Two-electron density-matrix bounds for PCP⁻, (11e, 8o)

The model geometry is linear, with these bond lengths in Å: each C–P 1.64. H is the Coulomb Hamiltonian of 11 electrons in the 8 natural orbitals of a ²B₂g CASSCF/def2-SVP solution, with 13 inner orbitals (5 ag, 1 b₂g, 1 b₃g, 4 b₁u, 1 b₂u, 1 b₃u) kept full. This finite model is defined by its integrals in double precision, and its lower bounds say nothing about the continuum.

Orbitals (D2h labels; main atomic weights):
1 (b₁u): nonbonding σ; P 3s 69%, P 3p 27%
2 (ag): σ(C–P); P 3p 45%, P 3s 32%
3 (b₂u): π(C–P); P 3p 52%, C 2p 48%
4 (b₃g): nonbonding π; P 3p 99%
5 (b₃u): π(C–P); C 2p 50%, P 3p 49%
6 (b₂g): nonbonding π; P 3p 99%
7 (b₂u): π*(C–P); C 2p 50%, P 3p 48%
8 (b₃u): π*(C–P); P 3p 51%, C 2p 48%

The determinant Φ with occupations |22222100⟩ and unpaired spins up lies at −719.0341 hartree. E is H's lowest doublet eigenvalue, in millihartree (mEh) from there, and −E will be called the correlation energy. How closely does each positivity condition bound E, and what does it forbid?

Energy bounds are rounded outwards (lower ones down, upper ones up). The gaps and percentages that follow come from the printed numbers, and are rounded down where marked ≥.

⟨H⟩ is linear in the one- and two-electron density matrices (the moments), so its minimum under conditions that every state obeys is a lower bound, here certified in interval arithmetic. The minimizing moments are called the optimum. With annihilators a, occupations n = a†a and their total N, ⟨B†B⟩ ≥ 0 for any linear combination B of monomials aa (D), a†a† (Q) or a†a (G). For aaa (T1) or a†aa (T2), the three-electron terms cancel in ⟨B†B + BB†⟩ ≥ 0. With S_z = S = 1/2, the sum rules are ⟨X(N↑ − 6)⟩ = ⟨X(N↓ − 5)⟩ = ⟨XS₊⟩ = 0 for X = 1 or a†a. They fix 15 ↑↑, 30 ↑↓ and 10 ↓↓ electron pairs, and 1, 6 and 3 hole pairs. The 462 distinct moments fill blocks of these sizes.
operators | Ag | B₁g | B₂g | B₃g | Au | B₁u | B₂u | B₃u
D, Q, ΔS_z = 0 | 12 | 10 | 6 | 6 | 8 | 10 | 6 | 6
D, Q, ΔS_z = ±1 | 2 | 5 | 3 | 3 | 4 | 5 | 3 | 3
G, ΔS_z = 0 | 24 | 20 | 12 | 12 | 16 | 20 | 12 | 12
G, ΔS_z = ±1 | 12 | 10 | 6 | 6 | 8 | 10 | 6 | 6
T1, ΔS_z = ±1/2 | 25 | 27 | 31 | 31 | 27 | 25 | 29 | 29
T1, ΔS_z = ±3/2 | 6 | 9 | 8 | 8 | 9 | 6 | 5 | 5
T2, ΔS_z = ±1/2 | 83 | 81 | 101 | 101 | 81 | 83 | 103 | 103
T2, ΔS_z = ±3/2 | 25 | 27 | 31 | 31 | 27 | 25 | 29 | 29

H couples Φ by V = 81 mEh to a function with occupations |22221101⟩ that lies Δ = 349 above it, so those two alone reach about Δ/2 − √(V² + Δ²/4) = −18. Full CI (126 ²B₂g functions) gives a state Ψ with the leading weights |22222100⟩ 0.885, |22221101⟩ 0.028, |22121111⟩ 0.016, |22211210⟩ 0.014, |22220102⟩ 0.014, |22202120⟩ 0.012 and occupations 1.996, 1.992, 1.961, 1.947, 1.908, 1.007, 0.095, 0.094. Another doublet lies only about 1.3 mEh higher, so an optimum may resemble a mixture of states more than Ψ. Ψ proves E ≤ −81.41 and is numerically exact, so a lower bound's gap to that is its own slack. Among cheaper upper bounds, CISD (28 functions) gives −75.5, CISDT (76 functions) gives −79.83 and CISDTQ (118 functions) gives −81.41, with excitations counted by orbital occupations.

In the ladder, Pauli caps each spin orbital at one electron. An eigenvalue is the least value of a condition's mean square over B with coefficients of norm 1, and the last column has those below −10⁻⁵ of the next two conditions, at each optimum.
conditions | E ≥ | gap | gap over −E | seconds | eigenvalues
D | −6236 | 6154.59 | 7560% | 0.1 | Q −4.4, G −25
D+Pauli | −4662 | 4580.59 | 5627% | 0.1 | Q −1.0, G −8.4
DQ | −318 | 236.59 | 291% | 0.2 | G −0.61, T1 −0.30
DG | −132.6 | 51.19 | 63% | 0.2 | Q −0.11, T1 −0.084
DQG | −99.33 | 17.92 | 22% | 0.3 | T1 −0.025, T2 −0.032
DQG+T1 | −93.83 | 12.42 | 15% | 0.5 | T2 −0.012
DQG+T2 | −84.39 | 2.98 | 3.7% | 2.7 | T1 −0.0047
DQG+T1+T2 | −84.34 | 2.93 | 3.6% | 3.9 | –

D alone lets orbital 1 [nonbonding σ] hold 5.42 electrons, and Pauli closes 26% of the D gap.

The D+Pauli optimum violates Q, for example on orbitals 1 [nonbonding σ] and 6 [nonbonding π]. For B = a†₁↑a†₆↑, B†B = (1−n₁↑)(1−n₆↑) = 1 − n₁↑ − n₆↑ + n₁↑n₆↑ has the rounded mean 0.000 in Ψ, but −0.983 in that optimum. In all, Q closes 95% of the D+Pauli gap. Imposing this inequality alone gives E ≥ −4654, or 0.2% of the gain from Q. All of Q on these 2 orbitals gives E ≥ −4636, or 0.6% of that gain.

The DQ optimum violates G, for example on orbitals 3 [π(C–P)], 4 [nonbonding π], 5 [π(C–P)] and 6 [nonbonding π]. Take B₁ = a†₅↓a₃↓ and B₂ = a†₆↑a₄↑.
rounded mean of | Ψ | DQ
B₁†B₁ = n₃↓(1−n₅↓) = n₃↓ − n₃↓n₅↓ | 0.060 | 0.049
B₂†B₂ = n₄↑(1−n₆↑) = n₄↑ − n₄↑n₆↑ | 0.027 | 0.001
B₁†B₂ = a†₃↓a₅↓a†₆↑a₄↑ = −a†₃↓a†₆↑a₅↓a₄↑ | −0.003 | 0.117
In the last column the cross term's size exceeds the Cauchy–Schwarz limit √(0.049×0.001) = 0.007. For B = B₁ − B₂, ⟨B†B⟩ = 0.049 + 0.001 − 2×0.117 = −0.184, against 0.093 in Ψ. In all, G closes 92% of the DQ gap. Imposing this 2×2 block alone gives E ≥ −316, or 0.9% of the gain from G. All of G on these 4 orbitals gives E ≥ −314, or 1.8% of that gain.

The DG optimum violates Q, for example on orbitals 4, 6 [nonbonding π]. For B = a†₄↑a†₆↑, B†B = (1−n₄↑)(1−n₆↑) = 1 − n₄↑ − n₆↑ + n₄↑n₆↑ has the mean 0.004 in Ψ, but −0.029 in that optimum. In all, Q closes 65% of the DG gap. Imposing this inequality alone gives E ≥ −132.2, or 1.2% of the gain from Q. All of Q on these 2 orbitals gives E ≥ −132.0, or 1.8% of that gain.

The DQG optimum violates T1, for example on orbitals 5 [π(C–P)], 6 [nonbonding π] and 8 [π*(C–P)]. For B = a₈↓a₆↓a₅↓ (braces are anticommutators), {B†, B} = n₅↓n₆↓n₈↓ + (1−n₅↓)(1−n₆↓)(1−n₈↓) = 1 − n₅↓ − n₆↓ − n₈↓ + n₅↓n₆↓ + n₅↓n₈↓ + n₆↓n₈↓ has the mean 0.001 in Ψ, but −0.022 in that optimum. In all, T1 closes 31% of the DQG gap. Imposing this inequality alone gives E ≥ −98.64, or 13% of the gain from T1. All of T1 on these 3 orbitals gives E ≥ −98.16, or 21% of that gain.

The DQG optimum violates T2, for example on orbitals 4 [nonbonding π], 5 [π(C–P)] and 8 [π*(C–P)]. For B = a†₄↓a₈↑a₅↓, {B†, B} = (1−n₄↓)n₅↓n₈↑ + n₄↓(1−n₅↓)(1−n₈↑) = n₄↓ − n₄↓n₅↓ − n₄↓n₈↑ + n₅↓n₈↑ has the mean 0.030 in Ψ, but −0.018 in that optimum. In all, T2 closes 83% of the DQG gap. Imposing this inequality alone gives E ≥ −99.24, or 0.6% of the gain from T2. All of T2 on these 3 orbitals gives E ≥ −98.96, or 2.5% of that gain.

The DQG+T1 optimum violates T2, for example on orbitals 3, 5 [π(C–P)], 6 [nonbonding π] and 8 [π*(C–P)]. Take B₁ = a†₆↑a₈↓a₆↓, B₂ = a†₈↑a₈↓a₅↓ and B₃ = a†₃↑a₅↓a₃↓, with {B₁†, B₃} = 0.
rounded mean of | Ψ | DQG+T1
{B₁†, B₁} = (1−n₆↑)n₆↓n₈↓ + n₆↑(1−n₆↓)(1−n₈↓) = n₆↑ − n₆↑n₆↓ − n₆↑n₈↓ + n₆↓n₈↓ | 0.9209 | 0.5263
{B₂†, B₂} = n₅↓(1−n₈↑)n₈↓ + (1−n₅↓)n₈↑(1−n₈↓) | 0.0219 | 0.0146
{B₃†, B₃} = (1−n₃↑)n₃↓n₅↓ + n₃↑(1−n₃↓)(1−n₅↓) | 0.0059 | 0.0051
{B₁†, B₂} = −[n₈↓ + (1−n₈↓)]a†₆↓a†₈↑a₆↑a₅↓ = −a†₆↓a†₈↑a₆↑a₅↓ | 0.1344 | 0.0845
{B₂†, B₃} = −[n₅↓ + (1−n₅↓)]a†₃↑a†₈↓a₈↑a₃↓ = −a†₃↑a†₈↓a₈↑a₃↓ | −0.0022 | −0.0065
For B = B₁ − 5B₂ − 4B₃, the last column gives ⟨B†B + BB†⟩ = 0.5263 + 25×0.0146 + 16×0.0051 − 10×0.0845 − 40×0.0065 = −0.1321, against 0.1308 in Ψ. In all, T2 closes 76% of the DQG+T1 gap. Imposing this 3×3 block alone gives E ≥ −93.75, or 0.8% of the gain from T2. All of T2 on these 4 orbitals gives E ≥ −93.74, or 0.9% of that gain.

The optima's moments, here and above, are uncertified. In this selection, n with no arrow counts both spins, and S is an orbital's spin.
rounded mean of | Ψ | DQG+T1+T2 | DQG+T1 | DQG | DQ
n₁ | 1.996 | 1.996 | 1.990 | 1.994 | 1.988
n₂ | 1.992 | 1.991 | 1.987 | 1.989 | 1.980
n₃ | 1.961 | 1.935 | 1.923 | 1.921 | 1.724
n₄ | 1.947 | 1.615 | 1.542 | 1.480 | 1.459
n₅ | 1.908 | 1.917 | 1.916 | 1.919 | 1.729
n₆ | 1.007 | 1.325 | 1.402 | 1.432 | 1.453
n₇ | 0.095 | 0.112 | 0.121 | 0.132 | 0.340
n₈ | 0.094 | 0.109 | 0.119 | 0.132 | 0.328
a†₈↑a†₈↓a₅↓a₅↑ | −0.115 | −0.112 | −0.129 | −0.137 | −0.221
a†₇↑a†₇↓a₄↓a₄↑ | −0.110 | −0.077 | −0.083 | −0.087 | −0.233
a†₇↑a†₇↓a₃↓a₃↑ | −0.094 | −0.102 | −0.123 | −0.134 | −0.211
S₄·S₇ | −0.016 | −0.020 | −0.018 | −0.018 | 0.010
S₆·S₈ | −0.016 | −0.017 | −0.016 | −0.015 | 0.010

So −84.34 ≤ E ≤ −81.41. CISD provably holds at least 75.5/99.33 ≥ 76.0% of the correlation energy by DQG, and 75.5/84.34 ≥ 89.5% by DQG+T1+T2.